A Coulomb centre in an anisotropic trap

A particle in three dimensions has H = p₁² + (1/4)p₂² + (9/4)p₃² − 1/r + x²/16 + y²/4 + z²/4, with ħ = 1 and momenta p₁, p₂, p₃ along x, y, z. Enclose its lowest energy E₀.

Bounds are rounded outwards (lower ones down, upper ones up). Gaps and percentages come from the rounded numbers as printed.

Split the coefficient of pᵢ² as sᵢ² + tᵢ². Expanding Σ‖(sᵢ∂ᵢ + κxᵢ/r)ψ‖² ≥ 0 gives Σsᵢ²pᵢ² ≥ (κ/r)Σsᵢ(1 − xᵢ²/r²) − κ², and the last sum is at least that of the two smallest sᵢ, so κ can be set to cancel the Coulomb term. The rest of each kinetic term goes to the trap, as t²p² + w²x² ≥ tw.

All of the kinetic energy: s = (1, 1/2, 3/2) needs κ = 1/(1/2 + 1) = 2/3, so E₀ ≥ −4/9 > −0.445.

One share for all axes: s = (4/5, 2/5, 6/5) leaves t = (3/5, 3/10, 9/10), and needs κ = 1/(2/5 + 4/5) = 5/6, so E₀ ≥ −25/36 + 3/20 + 3/20 + 9/20 = 1/18 > 0.055.

A share for each axis: s = (12/13, 2/5, 9/10) leaves t = (5/13, 3/10, 6/5), and needs κ = 1/(2/5 + 9/10) = 10/13, so E₀ ≥ −100/169 + 5/52 + 3/20 + 3/5 = 43/169 > 0.254.

A radial state sees the averages over the axes, (7/6)(−∇² + V) with V = 9r²/56 − 6/(7r); call the bracket's lowest level ε. The state ψ = e^(−a²r²/2) has ⟨rⁿ⁺²⟩/⟨rⁿ⟩ = (n + 3)/(2a²) and ⟨r⟩ = 2/(√π·a), and kinetic energy 3a²/2. So ⟨−∇² + V⟩ = 3a²/2 + 27/(112a²) − 12a/(7√π), which has a minimum near a = 0.732, and a = 3/4 gives ε ≤ 27/32 + 3/7 − 9/(7√π) < 0.547. Hence, from the unrounded value, E₀ ≤ (7/6)ε ≤ 95/64 − 3/(2√π) < 0.639.

So 0.254 ≤ E₀ ≤ 0.639, a gap of 41% of the kinetic energy (0.930). Numerically (uncertified) E₀ ≈ 0.4168. On the same scale the lower bounds −0.445, 0.055 and 0.254 miss it by 93%, 39% and 18%, and the upper by 24%.